Certified bond orders and charges of maleimide in the Hubbard model

The molecule is C₄H₃NO₂, with the SMILES O=C1C=CC(=O)N1. Its seven heavy atoms, numbered in that order, have one π orbital each, and the seven bonds are 1–2–3–4–5–6, 2–7 and 5–7. The Hamiltonian is H = −t Σ hᵢⱼ + Σ εᵢnᵢ + U Σ nᵢ↑nᵢ↓, where hᵢⱼ = Σσ (c†ᵢσ cⱼσ + h.c.) hops along a bond. Here t = 1 and U = 2, so energies are in units of t. The site energy εᵢ is −1 on oxygens 1 and 6, −2.5 on nitrogen 7, and 0 elsewhere.

Consider the lowest state of this finite lattice model with eight π electrons and total spin S = Sᶻ = 0, or the equal mixture if there are several. We bound its expectation values of 11 local operators X, such as h₃₄, n₇, n₂↑n₂↓ and S₃·S₄. A bond's order is ⟨hᵢⱼ⟩/2.

Bounds are rounded outwards (lower ones down, upper ones up). Ratios and percentages come from the printed numbers.

The Hückel levels are −3.316, −1.732, −1.548, −1, 0, 1.364 and 1.732, so eight free electrons close a shell below a gap of 1.000. Atom by atom, the frontier orbitals are (0.50, 0, −0.50, −0.50, 0, 0.50, 0) at −1 and (0.41, −0.41, −0.41, 0.41, 0.41, −0.41, 0) at 0. A Lanczos vector of spin 0 over 1225 determinants shows that the lowest singlet has ⟨H⟩ ≤ −10.5888, against −10.1604 for the best determinant found, a correlation energy of 0.4284. So that singlet's ⟨X⟩ lies between the least and greatest values over all moments that obey its ceiling on ⟨H⟩, make ⟨A†B⟩ a positive semidefinite matrix, and have ⟨A†Z⟩ = 0 for Z = Σnᵢ − 8 and the total Sᶻ and S⁺. They are also invariant under spin rotations and the symmetry (1↔6, 2↔5, 3↔4). A and B run over 1, cᵢσ, nᵢ, nᵢ↑nᵢ↓, cᵢ↑cᵢ↓ and the spins Sᵢ and the families below, together with adjoints, spin-rotated images and i ↔ j.

level | added | moments | ⟨H⟩ ≥ | room under the ceiling | room/correlation energy | seconds for all X
1 | nᵢ↓cᵢ↑ on the 7 atoms | 122 | −10.7799 | 0.1911 | 45% | 2.3
2 | Sᶻᵢcⱼ↑ + S⁻ᵢcⱼ↓ on the 7 bonds; Sᶻᵢcₖ↑ + S⁻ᵢcₖ↓ on the 9 pairs i, k two bonds apart | 452 | −10.6248 | 0.0360 | 8.4% | 13
3 | c†ⱼ↓cᵢ↑cᵢ↓ on the 7 bonds; nᵢcⱼ↑ on the 7 bonds; c†ᵢσ cⱼσ′ and cᵢσ cⱼσ′ on the 7 bonds | 999 | −10.6025 | 0.0137 | 3.2% | 70
4 | stationarity conditions, ⟨[H, A†B]⟩ = 0, true of any eigenstate, for A and B of the form cᵢ↑ or nᵢ↓cᵢ↑ | 999 | −10.6010 | 0.0122 | 2.8% | 71

Each end of each interval on ⟨X⟩ has its own verified certificate.

X | free electrons | level 1 | level 2 | level 3 | level 4 | symmetry-averaged trial state
h₁₂ | 1.478 | [1.04, 1.69] | [1.30, 1.59] | [1.373, 1.546] | [1.433, 1.500] | 1.477
h₂₃ | 0.811 | [0.52, 1.30] | [0.66, 1.02] | [0.725, 0.943] | [0.792, 0.868] | 0.822
h₂₇ | 0.694 | [0.43, 1.06] | [0.63, 0.91] | [0.684, 0.854] | [0.752, 0.786] | 0.768
h₃₄ | 1.671 | [0.84, 1.79] | [1.32, 1.68] | [1.404, 1.627] | [1.474, 1.569] | 1.534
h₃₄ − h₂₇ | 0.977 | [0.03, 1.14] | [0.52, 0.95] | [0.616, 0.881] | [0.708, 0.799] | 0.766
n₂ | 0.663 | [0.69, 1.10] | [0.786, 0.957] | [0.8159, 0.9205] | [0.8581, 0.8773] | 0.8654
n₇ | 1.820 | [1.49, 1.93] | [1.647, 1.835] | [1.6899, 1.8046] | [1.7392, 1.7601] | 1.7516
n₂↑n₂↓ | 0.110 | [0.04, 0.25] | [0.093, 0.175] | [0.1072, 0.1580] | [0.1262, 0.1378] | 0.1320
n₇↑n₇↓ | 0.828 | [0.52, 0.93] | [0.662, 0.839] | [0.7030, 0.8107] | [0.7484, 0.7697] | 0.7611
S₂·S₇ | −0.045 | [−0.41, 0.41] | [−0.104, −0.028] | [−0.0845, −0.0438] | [−0.0720, −0.0534] | −0.0632
S₃·S₄ | −0.262 | [−0.66, 0.66] | [−0.456, −0.276] | [−0.425, −0.322] | [−0.392, −0.352] | −0.374

Level 1 proves that bond 3–4 has a higher order than 2–7. Level 2 proves that the interaction lowers ⟨S₃·S₄⟩ and that atom 2 has a positive π charge. Level 4 proves that the interaction raises ⟨n₂↑n₂↓⟩. Subtracting level 4's intervals of h₃₄ and h₂₇ would give [0.688, 0.817], 1.42 times as wide as bounding the difference itself. Stationarity narrows the intervals by 54% for S₂·S₇ up to 82% for n₇.

A worse trial state raises the ceiling. At level 3 the interval for h₂₇ then grows like this:

ceiling raised by | room | interval | width/√room
0 | 0.0137 | [0.684, 0.854] | 1.5
0.01 | 0.0237 | [0.655, 0.879] | 1.5
0.04 | 0.0537 | [0.595, 0.931] | 1.4
0.2 | 0.2137 | [0.406, 1.074] | 1.4

From the first row to the third, the width goes as the room to the power 0.50, near the ½ expected if the least energy at fixed ⟨X⟩ is quadratic in ⟨X⟩.